Two strictly correlated electrons in a Gaussian cloud with a dome-shaped core

In continuous three-dimensional space, two electrons have a density ρ that is the sum of a part ∝ (1 − r²/4) for r < 2, holding 1, and a part ∝ exp(−r²/4), holding 1. Pairs at distance d repel with w = exp(−d/5)/d. V is the least mean repulsion of any plan, a joint distribution of the two positions with density ρ.

Bounds on the repulsion are rounded outwards (lower ones down, upper ones up). Gaps come from the printed numbers.

The distance is at most r₁ + r₂, with equality on opposite sides of the centre. Its mean is therefore at most ∫rρ ≈ 1·1.25 + 1·2.257 = 3.507, and as w is falling and convex, V ≥ w(∫rρ) ≥ 0.141. Convexity also makes it best to match small radii with large ones, since swapping partners brings two distances closer together whenever one pair has both larger radii. With N(r) the mean number within r, the optimal plan has N(r₁) = t and N(r₂) = 2 − t, for t uniform in (0, 1). The two radii meet at r = 1.56.

To bound its energy, cut t into K equal slices. Since w is convex, a pair's mean repulsion in a slice is at least w at its mean distance (Jensen), and at most the chord of w there, drawn across all distances that the positions' ranges allow (w at the least, if they are unbounded). For K = 5, with the chords from unrounded radii:
t | inner radius | outer radius | mean distance | repulsion ≥ | ≤
0 to 0.2 | 0 to 0.817 | 3.05 to ∞ | 0.606 + 3.68 | 0.0990 | 0.1785
0.2 to 0.4 | 0.817 to 1.06 | 2.43 to 3.05 | 0.9438 + 2.717 | 0.1313 | 0.1350
0.4 to 0.6 | 1.06 to 1.24 | 1.95 to 2.43 | 1.150 + 2.178 | 0.1544 | 0.1574
0.6 to 0.8 | 1.24 to 1.40 | 1.72 to 1.95 | 1.321 + 1.824 | 0.1695 | 0.1708
0.8 to 1 | 1.40 to 1.56 | 1.56 to 1.72 | 1.478 + 1.638 | 0.1720 | 0.1730

Averaging over the slices, with the last upper bound standing for V in gap/V:
K | V ≥ | V ≤ | gap/V | time
1 | 0.141 | 0.471 | 226% | <0.01 s
2 | 0.144 | 0.238 | 65% | <0.01 s
5 | 0.14524 | 0.16294 | 12% | <0.01 s
20 | 0.14565 | 0.14764 | 1.4% | 0.03 s
100 | 0.145706 | 0.145901 | 0.13% | 0.1 s
500 | 0.1457123 | 0.1457345 | 0.015% | 0.5 s

The dual certificate is the Kantorovich potential u, with u′(r) = w′(r + f), where f is the partner's radius, and u(∞) = 0. Then u(r₁) + u(r₂) − w(d) is greatest on the plan, where it equals 0.342, so V = ∫ρu − 0.342. Uncertified values:
r | N(r) | f | w(r + f) | u(r) | u(f)
0.29 | 0.010 | 4.77 | 0.072 | 0.336 | 0.077
0.5 | 0.049 | 3.97 | 0.092 | 0.329 | 0.104
0.74 | 0.151 | 3.25 | 0.113 | 0.318 | 0.136
0.95 | 0.302 | 2.70 | 0.132 | 0.306 | 0.167
1.1 | 0.445 | 2.31 | 0.148 | 0.296 | 0.194
1.2 | 0.555 | 2.04 | 0.161 | 0.288 | 0.215
1.4 | 0.799 | 1.723 | 0.171 | 0.271 | 0.242
1.5 | 0.928 | 1.614 | 0.172 | 0.262 | 0.252
1.6 | 1.055 | 1.514 | 0.172 | 0.253 | 0.261
1.8 | 1.282 | 1.34 | 0.170 | 0.235 | 0.277
2.4 | 1.590 | 1.07 | 0.144 | 0.187 | 0.299
3.3 | 1.858 | 0.723 | 0.111 | 0.134 | 0.319